From D towards DQG, one inequality at a time: BeCl⁻ at 2.9 Å, (8e, 7o)

The bond is stretched from 1.98 to 2.9 Å. H is the Coulomb Hamiltonian of 8 electrons in the 7 natural orbitals of a ¹A₁ CASSCF/cc-pVDZ solution, with 7 inner orbitals (5 a₁, 1 b₁, 1 b₂) kept full. This finite model is defined by its integrals in double precision, and its lower bounds say nothing about the continuum.

Orbitals (C2v labels; main atomic weights; outer means beyond the valence shells):
1 (b₁), 2 (b₂): Cl 3pπ
3 (a₁): σ on Cl; Cl 3p 86%, Cl 3s 11%
4 (a₁): Be 2sσ
5 (b₁), 6 (b₂): Be 2pπ
7 (a₁): outer σ

The determinant Φ with occupations |2222000⟩ lies at −474.1422 hartree. E is H's lowest singlet eigenvalue, in millihartree (mEh) from there, and −E will be called the correlation energy. Starting from the D lower bound, how much does each short violated inequality of type Q or G buy?

Energy bounds are rounded outwards (lower ones down, upper ones up). The gaps and percentages that follow come from the printed numbers.

⟨H⟩ is linear in the one- and two-electron density matrices (the moments), so its minimum under conditions that every state obeys is a lower bound, here certified in interval arithmetic. The minimizing moments are called the optimum. With annihilators a, occupations n = a†a and their total N, ⟨B†B⟩ ≥ 0 for any linear combination B of monomials aa (D), a†a† (Q) or a†a (G). The moments are spin-invariant, and obey the sum rules ⟨X(N − 8)⟩ = ⟨XS_z⟩ = 0 for X = 1 or a†a.

Full CI (142 ¹A₁ functions) gives a state Ψ with the leading weights |2222000⟩ 0.912, |2220200⟩ 0.042, |2220020⟩ 0.042, |2202002⟩ 0.0037 and occupations 1.999, 1.999, 1.992, 1.832, 0.084, 0.084, 0.009. Ψ proves E ≤ −40.941 and is numerically exact, so a lower bound's gap to that is its own slack. D gives E ≥ −2896.1, a gap of 6974% of the correlation energy, and DQG gives E ≥ −41.653 (1.7%, in 0.2 s). Each step below finds a few monomials that expose a violation in the last optimum, imposes the condition on all their combinations (a small block of its matrix), and minimizes again. Progress is given as a share of the way from D to DQG. Moments are uncertified, and those of the D optimum include the occupations 0.001, 0.001, 3.444, 3.996, 0.001, 0.001, 0.556.

Step 1. The optimum violates G on orbitals 3 [σ on Cl] and 4 [Be 2sσ]. For B = a†₄↑a₃↓, B†B = n₃↓(1−n₄↑) = n₃↓ − n₃↓n₄↑ has the mean 0.084 in Ψ, but −5.061 in that optimum. Then E ≥ −2492.0, up by 404.1, and 14% of the way.

Step 2. The optimum violates Q on orbital 3 [σ on Cl]. For B = a†₃↑a†₃↓, B†B = (1−n₃↑)(1−n₃↓) = 1 − n₃↑ − n₃↓ + n₃↑n₃↓ has the mean 0.004 in Ψ, but −2.384 in that optimum. Then E ≥ −2009.0, up by 483.0, and 31% of the way.

Step 3. The optimum violates Q on orbital 4 [Be 2sσ]. For B = a†₄↑a†₄↓, B†B = (1−n₄↑)(1−n₄↓) = 1 − n₄↑ − n₄↓ + n₄↑n₄↓ has the mean 0.084 in Ψ, but −1.927 in that optimum. Then E ≥ −1850.6, up by 158.4, and 37% of the way.

Step 4. The optimum violates G on orbitals 3 [σ on Cl] and 4 [Be 2sσ]. Take B₁ = a†₄↑a₃↓ and B₂ = a†₃↑a₃↓.
rounded mean of | Ψ | after step 3
B₁†B₁ = n₃↓(1−n₄↑) = n₃↓ − n₃↓n₄↑ | 0.084 | 0.209
B₂†B₂ = (1−n₃↑)n₃↓ = n₃↓ − n₃↑n₃↓ | 0.000 | −0.286
B₁†B₂ = −n₃↓a†₃↑a₄↑ | 0.000 | −1.217
The last column's −0.286 for B₂ is already impossible, and the cross term makes it worse. For B = B₁ + B₂, ⟨B†B⟩ = 0.209 − 0.286 − 2×1.217 = −2.511, against 0.084 in Ψ. Then E ≥ −1759.9, up by 90.7, and 40% of the way.

Step 5. The optimum violates G on orbitals 2 [Cl 3pπ] and 5 [Be 2pπ]. For B = a†₅↑a₂↓, B†B = n₂↓(1−n₅↑) = n₂↓ − n₂↓n₅↑ has the mean 0.958 in Ψ, but −0.727 in that optimum. Then E ≥ −1759.3, up by 0.6, and 40% of the way.

Step 6. The optimum violates G on orbitals 1 [Cl 3pπ] and 6 [Be 2pπ]. For B = a†₆↑a₁↓, B†B = n₁↓(1−n₆↑) = n₁↓ − n₁↓n₆↑ has the mean 0.958 in Ψ, but −1.373 in that optimum. Then E ≥ −1756.9, up by 2.4, and 40% of the way.

Step 7. The optimum violates G on orbitals 1 [Cl 3pπ], 3 [σ on Cl], 4 [Be 2sσ] and 5 [Be 2pπ]. Take B₁ = a†₃↑a₄↓ and B₂ = a†₁↑a₅↓.
rounded mean of | Ψ | after step 6
B₁†B₁ = (1−n₃↑)n₄↓ = n₄↓ − n₃↑n₄↓ | 0.004 | 0.310
B₂†B₂ = (1−n₁↑)n₅↓ = n₅↓ − n₁↑n₅↓ | 0.000 | −0.014
B₁†B₂ = a†₄↓a₃↑a†₁↑a₅↓ = −a†₁↑a†₄↓a₅↓a₃↑ | 0.000 | −0.949
The last column's −0.014 for B₂ is already impossible, and the cross term makes it worse. For B = B₁ + B₂, ⟨B†B⟩ = 0.310 − 0.014 − 2×0.949 = −1.602, against 0.004 in Ψ. Then E ≥ −1756.5, up by 0.4, and 40% of the way.

Step 8. The optimum violates G on orbitals 2 [Cl 3pπ], 3 [σ on Cl], 4 [Be 2sσ] and 6 [Be 2pπ]. Take B₁ = a†₃↑a₄↓ and B₂ = a†₂↑a₆↓.
rounded mean of | Ψ | after step 7
B₁†B₁ = (1−n₃↑)n₄↓ = n₄↓ − n₃↑n₄↓ | 0.004 | 0.313
B₂†B₂ = (1−n₂↑)n₆↓ = n₆↓ − n₂↑n₆↓ | 0.000 | −0.101
B₁†B₂ = a†₄↓a₃↑a†₂↑a₆↓ = −a†₂↑a†₄↓a₆↓a₃↑ | 0.000 | 1.731
The last column's −0.101 for B₂ is already impossible, and the cross term makes it worse. For B = B₁ − B₂, ⟨B†B⟩ = 0.313 − 0.101 − 2×1.731 = −3.250, against 0.004 in Ψ. Then E ≥ −1751.8, up by 4.7, and 40% of the way.

Step 9. The optimum violates G on orbitals 1, 2 [Cl 3pπ] and 5, 6 [Be 2pπ]. Take B₁ = a†₆↓a₁↓ and B₂ = a†₅↑a₂↑.
rounded mean of | Ψ | after step 8
B₁†B₁ = n₁↓(1−n₆↓) = n₁↓ − n₁↓n₆↓ | 0.958 | −0.118
B₂†B₂ = n₂↑(1−n₅↑) = n₂↑ − n₂↑n₅↑ | 0.958 | −0.118
B₁†B₂ = a†₁↓a₆↓a†₅↑a₂↑ = −a†₁↓a†₅↑a₆↓a₂↑ | 0.000 | 0.540
The last column's −0.118 for B₁ is already impossible, and the cross term makes it worse. For B = B₁ − B₂, ⟨B†B⟩ = −0.118 − 0.118 − 2×0.540 = −1.316, against 1.916 in Ψ. Then E ≥ −1751.2, up by 0.6, and 40% of the way.

Step 10. The optimum violates G on orbitals 1, 2 [Cl 3pπ] and 5, 6 [Be 2pπ]. Take B₁ = a†₆↑a₂↓ and B₂ = a†₅↑a₁↓.
rounded mean of | Ψ | after step 9
B₁†B₁ = n₂↓(1−n₆↑) = n₂↓ − n₂↓n₆↑ | 0.958 | −0.064
B₂†B₂ = n₁↓(1−n₅↑) = n₁↓ − n₁↓n₅↑ | 0.958 | −0.064
B₁†B₂ = a†₂↓a₆↑a†₅↑a₁↓ = −a†₂↓a†₅↑a₆↑a₁↓ | 0.000 | −0.566
The last column's −0.064 for B₁ is already impossible, and the cross term makes it worse. For B = B₁ + B₂, ⟨B†B⟩ = −0.064 − 0.064 − 2×0.566 = −1.260, against 1.916 in Ψ. Then E ≥ −1749.6, up by 1.6, and 40% of the way.

Some later steps, taken in the same way:
step | type | the block's lowest eigenvalue | E ≥ | of the way | gap over −E
15 | G | −0.52 | −1593.8 | 46% | 3793%
20 | G | −0.43 | −1440.9 | 51% | 3419%
30 | Q | −0.26 | −1228.6 | 58% | 2901%
40 | Q | −0.45 | −858.9 | 71% | 1998%

At step 10, withdrawing the block of step 1, 2, 3, 4, 5, 6, 7, 8, 9 or 10 would cost under 0.1, 602.7, 246.0, 65.6, 5.0, 5.0, 4.1, 4.1, 0.4 or 1.6 mEh. After step 40, the whole matrices still have an eigenvalue of −0.63 in Q and −2.9 in G.